Li₂He⁷⁺ as a scalene triangle: a lower bound from the local energy of a combination of Slater functions

An electron moves around these fixed nuclei, with positions (x, y, z) in bohr:
  1: charge 2 at (−1.6, 0.4, 0)
  2: charge 3 at (−0.3, −0.7, 0)
  3: charge 3 at (0.7, 0.5, 0)
E is the ground-state energy. In atomic units, without the constant repulsion between the nuclei, H = −∇²/2 + V, where V is the sum over the nuclei of −(charge)/(distance from the nucleus). Write Δ for ∇².
A variational calculation with many Gaussians gives E ≈ −7.775 (computed). The task is to prove a lower bound without a basis set.

Terms that are alike share a coefficient, and are written as sums:
  Σ is over all the nuclei
  Σ_A is over nucleus 1
  Σ_C is over nucleus 3
  Σ_K is over the pair (2, 3), 1.6 apart
  Σ_L is over the pair (1, 2), 1.7 apart
  Σ_M is over the pair (1, 3), 2.3 apart
  Σ_T is over the triple (1, 2, 3)
Inside a sum, a, b and d are the electron's distances from the first, second and third nucleus. So |∇a| = 1 and Δa = 2/a, and c = ∇a·∇b is the cosine of the angle between the directions to the two nuclei. Also r² = x² + y² + z².

For a positive function P, which may have cusps but no kink across a surface, the local energy of φ = P is
  W = Hφ/φ = V − ΔP/(2P).
For any state ψ, integration by parts gives ⟨ψ|H − W|ψ⟩ = ∫|∇ψ − ψ∇φ/φ|²/2 ≥ 0, so E ≥ inf W (Barta's inequality). If P is a linear combination of fixed functions, W ≥ a given bound is one linear constraint on the coefficients for each point, so the best bound comes from linear programs, and needs no integrals. Only a few constraints are active. Adding a multiple of f to P changes W at the rate ((V − W)f − Δf/2)/P. The sum of these rates, weighted by the active constraints' Lagrange multipliers, is the rate at which the best bound starts to change, so it gives the coefficient's sign. The exception is an f that outgrows P far away, as a negative coefficient would then make P negative. Limits are for ε → 0⁺. Where W diverges, the constraint is that its leading coefficient is not negative, and the rates are those of that coefficient. The rates use the printed coefficients. Multipliers and optimized values are only computed. The multipliers add up to 1, apart from those where W diverges, and negligible ones are left out. “Proved” means that P > 0 and W ≥ the bound were verified for all configurations by interval arithmetic on boxes, with 1/r as a coordinate far away, and with each pole bounded through its coefficient. Proved bounds are rounded down, and the gaps and their percentages come from the bounds and E as printed.

Far away, W tends to −k²/2 if P falls off as exp(−kr), so the bound can only approach E if k ≤ √(−2E) ≈ 3.94. Start with equal orbitals on all the nuclei, P = Σ(exp(−3.6a)). At a nucleus, W has a pole with coefficient 3.6/P minus the charge. For one nucleus of each kind:
  nucleus 1: P ≈ 1.002, coefficient 1.593
  nucleus 2: P ≈ 1.006, coefficient 0.579
  nucleus 3: P ≈ 1.004, coefficient 0.586
No pole is negative, and E ≥ −10.7 is proved, which leaves a gap of 2.9 to the computed E. W is lowest at (0.07, −0.01, 0), 0.78 from nucleus 2, which is constraint (1).

Each new term comes from a scan of simple ones, with exponents and constants sized from the variational calculation. Every candidate in turn is added, with all the coefficients roughly optimized, and is set aside if that fails or makes them very large. One of the rest is picked by how close its bound comes to the computed E, with a penalty for a long formula. The other candidates shown are sampled afterwards, favouring those that gain, but leaving out any that beat it or nearly tie. Pairs of the candidates shown are tried too, though some may be skipped. A pair is kept only if it looks clearly better than those tried that include the term picked and have no tiny coefficient. The search also tries dropping a term that it added earlier. These tries are reported only when they are adopted.

Round 1. About 120 candidates are tried for a term βf, including these:
  f = Σ_L(ab exp(−1.8a − 1.8b)), Δf = Σ_L((2a/b + 2b/a − 3.6a(2 + c) − 3.6b(2 + c) + 2c + 6.48ab(1 + c)) exp(−1.8a − 1.8b)). It outgrows P far away, so β ≥ 0.
  f = Σ_T((a + b + d) exp(−1.2a − 1.2b − 1.2d)). It outgrows P far away, so β ≥ 0.
  f = Σ_M(exp(−2.88a − 0.72b)), Δf = Σ_M((−5.76/a − 1.44/b + 0.5184(17 + 8c)) exp(−2.88a − 0.72b)).
  f = Σ_L(exp(−2.88a − 0.72b)), Δf = Σ_L((−5.76/a − 1.44/b + 0.5184(17 + 8c)) exp(−2.88a − 0.72b)).
  f = Σ_L((a + b)² exp(−1.8a − 1.8b)), Δf = Σ_L((4(a + b)/a − 3.6(a + b)²/a + 4(a + b)/b − 3.6(a + b)²/b + 4(1 + c) − 14.4(1 + c)(a + b) + 6.48(1 + c)(a + b)²) exp(−1.8a − 1.8b)). It outgrows P far away, so β ≥ 0.
  f = Σ_K((a + b) exp(−1.8a − 1.8b)), Δf = Σ_K((2/a − 3.6(a + b)/a + 2/b − 3.6(a + b)/b − 7.2(1 + c) + 6.48(1 + c)(a + b)) exp(−1.8a − 1.8b)). It outgrows P far away, so β ≥ 0.
With all the coefficients optimized again:
  f | rate at (1) | best β | bound
  Σ_L(ab exp(−1.8a − 1.8b)) | 0.43 | 4.8 | −9.79
  Σ_T((a + b + d) exp(−1.2a − 1.2b − 1.2d)) | 2.5 | 2.3 | −8.75
  Σ_M(exp(−2.88a − 0.72b)) | 0.048 | 30 | −10.43
  Σ_L(exp(−2.88a − 0.72b)) | −0.011 | no gain (meaning under about 1% of what is left to gain)
  Σ_L((a + b)² exp(−1.8a − 1.8b)) | 1.8 | 1.8 | −9.71
  Σ_K((a + b) exp(−1.8a − 1.8b)) | 3.8 | 3.2 | −9.04
Keep Σ_T((a + b + d) exp(−1.2a − 1.2b − 1.2d)), so that P = Σ(exp(−3.6a)) + β Σ_T((a + b + d) exp(−1.2a − 1.2b − 1.2d)).
With β = 2, E ≥ −8.77 is proved, which leaves a gap of 1.0.
At the optimum, the active constraint is:
  (1) (−0.06, −0.44, 0), 0.35 from nucleus 2: multiplier 1

Round 2. About 120 candidates are tried for a term γf, including these:
  f = Σ_K(exp(−0.72a − 2.88b)), Δf = Σ_K((−1.44/a − 5.76/b + 0.5184(17 + 8c)) exp(−0.72a − 2.88b)).
  f = y exp(−6√(0.5 + r²)), Δf = (36r²y/(0.5 + r²) + 6r²y/((0.5 + r²)√(0.5 + r²)) − 30y/√(0.5 + r²)) exp(−6√(0.5 + r²)).
  f = Σ_C(a exp(−6a)), Δf = Σ_C((2/a − 24 + 36a) exp(−6a)).
  f = Σ_M(b exp(−3.6a)), Δf = Σ_M((2/b − 7.2b/a + 12.96b − 7.2c) exp(−3.6a)).
  f = Σ_M(exp(−3a − 3b)), Δf = Σ_M((−6/a − 6/b + 18 + 18c) exp(−3a − 3b)).
  f = Σ_K(exp(−1.8a − 1.8b)), Δf = Σ_K((−3.6/a − 3.6/b + 6.48(1 + c)) exp(−1.8a − 1.8b)).
With all the coefficients optimized again:
  f | rate at (1) | best γ | bound
  Σ_K(exp(−0.72a − 2.88b)) | −0.072 | no gain
  y exp(−6√(0.5 + r²)) | −0.060 | −2.1 | −8.68
  Σ_C(a exp(−6a)) | −0.025 | no gain
  Σ_M(b exp(−3.6a)) | −0.047 | no gain
  Σ_M(exp(−3a − 3b)) | −0.0022 | −18 | −8.71
  Σ_K(exp(−1.8a − 1.8b)) | 0.46 | 0.82 | −8.51
Keep Σ_K(exp(−1.8a − 1.8b)), so that P = Σ(exp(−3.6a)) + β Σ_T((a + b + d) exp(−1.2a − 1.2b − 1.2d)) + γ Σ_K(exp(−1.8a − 1.8b)).
With γ = 0.8 and β = 1.5, E ≥ −8.52 is proved, which leaves a gap of 0.75.
At the optimum, the active constraint is:
  (1) (−0.476, −0.405, 0), 0.34 from nucleus 2: multiplier 1

Round 3. About 120 candidates are tried for a term δf, including these:
  f = Σ_M(exp(−1.8a − 3.6b)), Δf = Σ_M((−3.6/a − 7.2/b + 3.24(5 + 4c)) exp(−1.8a − 3.6b)).
  f = Σ_L(exp(−0.72a − 2.88b)), Δf = Σ_L((−1.44/a − 5.76/b + 0.5184(17 + 8c)) exp(−0.72a − 2.88b)).
  f = Σ_M((a² − b²) exp(−6a)), Δf = Σ_M((−36a + 12b²/a + 36a² − 36b² + 24bc) exp(−6a)).
  f = Σ_A(a exp(−3.6a)), Δf = Σ_A((2/a − 14.4 + 12.96a) exp(−3.6a)).
With all the coefficients optimized again:
  f | rate at (1) | best δ | bound
  Σ_M(exp(−1.8a − 3.6b)) | −0.0057 | −2.5 | −8.50
  Σ_L(exp(−0.72a − 2.88b)) | 0.86 | 0.41 | −8.26
  Σ_M((a² − b²) exp(−6a)) | 0.015 | no gain
  Σ_A(a exp(−3.6a)) | −0.12 | no gain
Keep Σ_L(exp(−0.72a − 2.88b)), so that P = Σ(exp(−3.6a)) + β Σ_T((a + b + d) exp(−1.2a − 1.2b − 1.2d)) + γ Σ_K(exp(−1.8a − 1.8b)) + δ Σ_L(exp(−0.72a − 2.88b)).
With δ = 0.4, γ = 2 and β = 0.9, E ≥ −8.27 is proved, which leaves a gap of 0.50.
At the optimum, the active constraint is:
  (1) (−0.17, −0.74, 0.44), 0.46 from nucleus 2: multiplier 1

Round 4. So far k = 3.6. Try other values in P = Σ(exp(−ka)) + β Σ_T((a + b + d) exp(−ka/3 − kb/3 − kd/3)) + γ Σ_K(exp(−0.5ka − 0.5kb)) + δ Σ_L(exp(−0.2ka − 0.8kb)), with k/3 rounded up to two digits, optimizing the coefficients for each:
  k = 2.8: −16.98
  k = 3.1: −8.81
  k = 3.4: −8.14
  k = 3.6: −8.26
  k = 3.7: −8.40
  k = 3.9: −8.67
Keep k = 3.4, so that P = Σ(exp(−3.4a)) + β Σ_T((a + b + d) exp(−1.2a − 1.2b − 1.2d)) + γ Σ_K(exp(−1.7a − 1.7b)) + δ Σ_L(exp(−0.68a − 2.72b)).
With δ = 0.5, γ = 1.6 and β = 0.6, E ≥ −8.14 is proved, which leaves a gap of 0.37.
At the optimum, the active constraints are:
  (1) (−0.06, −0.68, 0.16), 0.29 from nucleus 2: multiplier 0.79
  (2) (−0.83, −0.13, 0), 0.78 from nucleus 2: multiplier 0.21

Round 5. About 120 candidates are tried for a term ηf, including these:
  f = x² exp(−3.4√(0.2 + r²))/(0.2 + r²), Δf = (2/(0.2 + r²) − 23.8x²/((0.2 + r²)√(0.2 + r²)) − 14x²/(0.2 + r²)² + 11.56r²x²/(0.2 + r²)² + 17r²x²/((0.2 + r²)²√(0.2 + r²)) + 8r²x²/(0.2 + r²)³) exp(−3.4√(0.2 + r²)).
  f = exp(−6√(0.5 + r²)), Δf = (36r²/(0.5 + r²) + 6r²/((0.5 + r²)√(0.5 + r²)) − 18/√(0.5 + r²)) exp(−6√(0.5 + r²)).
  f = Σ_K((a − b)² exp(−1.7a − 1.7b)), Δf = Σ_K((4(a − b)/a − 3.4(a − b)²/a − 4(a − b)/b − 3.4(a − b)²/b + 4(1 − c) + 5.78(1 + c)(a − b)²) exp(−1.7a − 1.7b)).
  f = Σ_L((b − a) exp(−3.4b)), Δf = Σ_L((−2/a + 2/b − 13.6 + 6.8a/b − 11.56a + 11.56b + 6.8c) exp(−3.4b)).
  f = x² exp(−3.4√(0.5 + r²))/(0.5 + r²), Δf = (2/(0.5 + r²) − 23.8x²/((0.5 + r²)√(0.5 + r²)) − 14x²/(0.5 + r²)² + 11.56r²x²/(0.5 + r²)² + 17r²x²/((0.5 + r²)²√(0.5 + r²)) + 8r²x²/(0.5 + r²)³) exp(−3.4√(0.5 + r²)).
With all the coefficients optimized again:
  f | rates at (1), (2) | weighted sum | best η | bound
  x² exp(−3.4√(0.2 + r²))/(0.2 + r²) | −0.15, 0.60 | 0.0075 | no gain
  exp(−6√(0.5 + r²)) | −0.031, −0.024 | −0.030 | −0.63 | −8.12
  Σ_K((a − b)² exp(−1.7a − 1.7b)) | 0.33, −0.030 | 0.25 | 0.58 | −8.04
  Σ_L((b − a) exp(−3.4b)) | −1.8, 2.3 | −0.94 | −0.14 | −8.08
  x² exp(−3.4√(0.5 + r²))/(0.5 + r²) | −0.059, 0.37 | 0.031 | no gain
Keep Σ_K((a − b)² exp(−1.7a − 1.7b)), so that P = Σ(exp(−3.4a)) + β Σ_T((a + b + d) exp(−1.2a − 1.2b − 1.2d)) + γ Σ_K(exp(−1.7a − 1.7b)) + δ Σ_L(exp(−0.68a − 2.72b)) + η Σ_K((a − b)² exp(−1.7a − 1.7b)).
With η = 0.6, δ = 0.5, γ = 1.7 and β = 0.8, E ≥ −8.05 is proved, which leaves a gap of 0.28.
At the optimum, the active constraints are:
  (1) (−0.33, −0.17, 0), 0.53 from nucleus 2: multiplier 0.54
  (2) (−0.21, −0.9, 0), 0.22 from nucleus 2: multiplier 0.46

Round 6. About 110 candidates are tried for a term ζf, including these:
  f = Σ_L(a² exp(−3.4b)), Δf = Σ_L((6 − 6.8a²/b + 11.56a² − 13.6ac) exp(−3.4b)). It outgrows P far away, so ζ ≥ 0.
  f = Σ_M(exp(−3.4b)/(1 + a)), Δf = Σ_M((−6.8/(b(1 + a)) + 11.56/(1 + a) − 2/(a(1 + a)²) + 6.8c/(1 + a)² + 2/(1 + a)³) exp(−3.4b)).
  f = Σ_C(exp(−3.4a)/(1 + a)), Δf = Σ_C((−6.8/(a(1 + a)) + 11.56/(1 + a) − 2/(a(1 + a)²) + 6.8/(1 + a)² + 2/(1 + a)³) exp(−3.4a)).
  f = Σ_L((b − a) exp(−3.4b)).
With all the coefficients optimized again:
  f | rates at (1), (2) | weighted sum | best ζ | bound
  Σ_L(a² exp(−3.4b)) | −3.8, 9.0 | 2.1 | 0.027 | −8.012
  Σ_M(exp(−3.4b)/(1 + a)) | −0.059, −0.021 | −0.042 | −0.35 | −8.027
  Σ_C(exp(−3.4a)/(1 + a)) | −0.10, −0.024 | −0.065 | −0.12 | −8.033
  Σ_L((b − a) exp(−3.4b)) | 1.9, −3.9 | −0.77 | −0.22 | −7.978
Keep Σ_L((b − a) exp(−3.4b)), so that P = Σ(exp(−3.4a)) + β Σ_T((a + b + d) exp(−1.2a − 1.2b − 1.2d)) + γ Σ_K(exp(−1.7a − 1.7b)) + δ Σ_L(exp(−0.68a − 2.72b)) + η Σ_K((a − b)² exp(−1.7a − 1.7b)) + ζ Σ_L((b − a) exp(−3.4b)).
With ζ = −0.2, η = 1, δ = 1.9, γ = 3 and β = 0.67, E ≥ −7.99 is proved, which leaves a gap of 0.22.

In all, P = Σ(exp(−3.4a)) + 0.67 Σ_T((a + b + d) exp(−1.2a − 1.2b − 1.2d)) + 3 Σ_K(exp(−1.7a − 1.7b)) + 1.9 Σ_L(exp(−0.68a − 2.72b)) + Σ_K((a − b)² exp(−1.7a − 1.7b)) − 0.2 Σ_L((b − a) exp(−3.4b))
gives E ≥ −7.99. The gap is 2.8% of the binding energy, −E.